⁵²Fe in the f7/2–p3/2–p1/2–f5/2 shell model with a quadrupole force

⁵²Fe is modelled as six protons and six neutrons outside an inert ⁴⁰Ca core, in the finite basis of the orbits 0f7/2, 1p3/2, 1p1/2 and 0f5/2 at ε = 0, 2.1, 4 and 6.5 MeV. They interact only through the force −0.12 MeV·(r₁r₂/b²)² P₂(cos θ₁₂) between distinct nucleons, for oscillator orbitals of length b. Bound the ground-state energy E, the lowest of 1.1×10⁸ levels.

Bounds are rounded outwards (lower ones down, upper ones up). Gaps come from the printed numbers, and each set of other percentages is rounded to sum to 100%, counting any unlisted rest.

Some diagonal elements of the interaction V, in MeV:
f7/2–f7/2, J = 0…7: −0.58, −0.47, −0.27, −0.03, 0.19, 0.30, 0.19, −0.27
f7/2–p3/2, J = 2…5: −0.33, 0.05, 0.49, −0.59 (T = 0) and −0.36, 0.18, 0.12, 0.27 (T = 1)
p3/2–p3/2, J = 0…3: −0.49, −0.10, 0.29, −0.10
Between J = 0 pairs in f7/2, p3/2, p1/2, f5/2, V ≈ [−0.58, −0.61, 0, −0.08; −0.61, −0.49, −0.69, −0.12; 0, −0.69, 0, −0.58; −0.08, −0.12, −0.58, −0.56].

Average over all determinants of protons (f7/2)⁶, neutrons (f7/2)⁶. Pair counts times means of the unrounded V, isospin 0 then 1, are 20.25·(−0.06429) + 45.75·0.08265 for f7/2–f7/2. With Σε = 0, this centroid gives E ≤ 2.48.

H is the sum over 66 pairs of V + (ε₁ + ε₂)/11, whose lowest eigenvalues, with their (J, T), are at least −1.138 (0, 1), −1.063 (1, 0), −0.973 (3, 0) and −0.903 (2, 1). So E ≥ 66·(−1.138) ≥ −75.11. By Yang's bound one pair state holds at most 12·30/(2·40) = 9/2 pairs, so filling the multiplets gives E ≥ (27/2)·(−1.138) + (27/2)·(−1.063) + (63/2)·(−0.973) + (15/2)·(−0.903) ≥ −67.14.

Minimizing ⟨H⟩ over two-body density matrices that obey necessary conditions gives a lower bound. Coupled to good angular momentum, the matrix has 195 entries. D, Q and G require ⟨O†O⟩ ≥ 0 for O = aa, a†a† and a†a, and T1 and T2 require ⟨O†O + OO†⟩ ≥ 0 for a†a†a† and a†a†a, in blocks labelled by the rank and isospin of O. Where a row's optimum clearly violates a block not yet imposed, one is named.
conditions | blocks, largest size | E ≥ | gap | violated eigenvalue | time
D | 14, 8 | −75.08 | 1106% | G(1, 0): −5.9 | 50 ms
DQ | 28, 8 | −74.71 | 1100% | G(1, 0): −5.0 | 0.1 s
DG | 30, 13 | −15.33 | 177% | T2(3/2, 1/2): −0.23 | 0.2 s
DQG | 44, 13 | −15.33 | 177% | T2(3/2, 1/2): −0.23 | 0.2 s
+T1 | 63, 61 | −13.63 | 151% | T2(5/2, 3/2): −0.13 | 2 s
+T2 | 84, 183 | −8.80 | 75% | – | 30 s
From above, Hartree–Fock (0.2 s) gives −3.95. So −8.80 ≤ E ≤ −3.95 MeV, with the lower bound from the +T2 row, whose own certificate isn't printed. Gaps to that upper bound are shares of 6.43 MeV, the trial state's gain below the centroid, and include that state's own error.

In the trial state, the DQG certificate's squares make up its gap of 11.38 MeV (G 58%, D 42%). Of its 16 G blocks, these matter most. Listed, from unrounded values, are the lowest eigenvalue at the DQ optimum, the MeV lost if the block is dropped, its squares' value in the trial state, and the main transitions in its leading square.
block | eigenvalue | loss | value | transitions
(1, 0) | −5.00 | 5.7 | 0.97 | 40% f7/2→f7/2, 38% f5/2→f5/2, 16% f5/2→f7/2
(2, 1) | −1.22 | 2.0 | 1.29 | 23% p3/2→f7/2, 19% f5/2→p1/2, 15% f5/2→p3/2
(1, 1) | −1.33 | 1.7 | 0.74 | 34% f5/2→f7/2, 25% f7/2→f7/2, 15% f5/2→p3/2
(3, 1) | −1.33 | 1.1 | 0.79 | 21% p3/2→p3/2, 20% p1/2→f7/2, 17% f5/2→f7/2
(0, 1) | 0.14 | 1.0 | 0.01 | 42% f5/2→f5/2, 36% f7/2→f7/2, 18% p3/2→p3/2
(3, 0) | −5.00 | 1.0 | 0.70 | 21% p3/2→p3/2, 17% f7/2→f7/2, 16% p3/2→f7/2
(2, 0) | −4.59 | 0.76 | 0.74 | 48% f5/2→f7/2, 12% p3/2→f7/2, 12% p1/2→p3/2
(4, 0) | −4.59 | 0.18 | 0.35 | 35% f5/2→p3/2, 20% p1/2→f7/2, 17% p3/2→f7/2

The orbits' occupations (uncertified), and the number of pairs in the fullest J = 0 isotriplet, with I the total spin:
optimum | f7/2 | p3/2 | p1/2 | f5/2 | pairs | ⟨I²⟩
DQ | 6.73 | 4.00 | 0.92 | 0.35 | 66.00 | −1248.1
DQG | 6.99 | 2.91 | 1.30 | 0.81 | 2.67 | 1.2
+T1 | 6.60 | 2.11 | 1.68 | 1.62 | 1.80 | 0.2
+T2 | 8.41 | 2.07 | 0.94 | 0.58 | 1.41 | 0.9
Hartree–Fock | 9.51 | 1.90 | 0.38 | 0.20 | 1.58 | 30.4

With ⟨H⟩ ≤ −3.95 added, the last rung proves that the lowest state has, on average, 5.26 to 11.68 nucleons in f7/2, 0.22 to 5.01 in p3/2, 0.00 to 3.12 in p1/2 and 0.00 to 2.74 in f5/2. So f7/2 holds at least 0.32 fewer than the 12 of simple filling.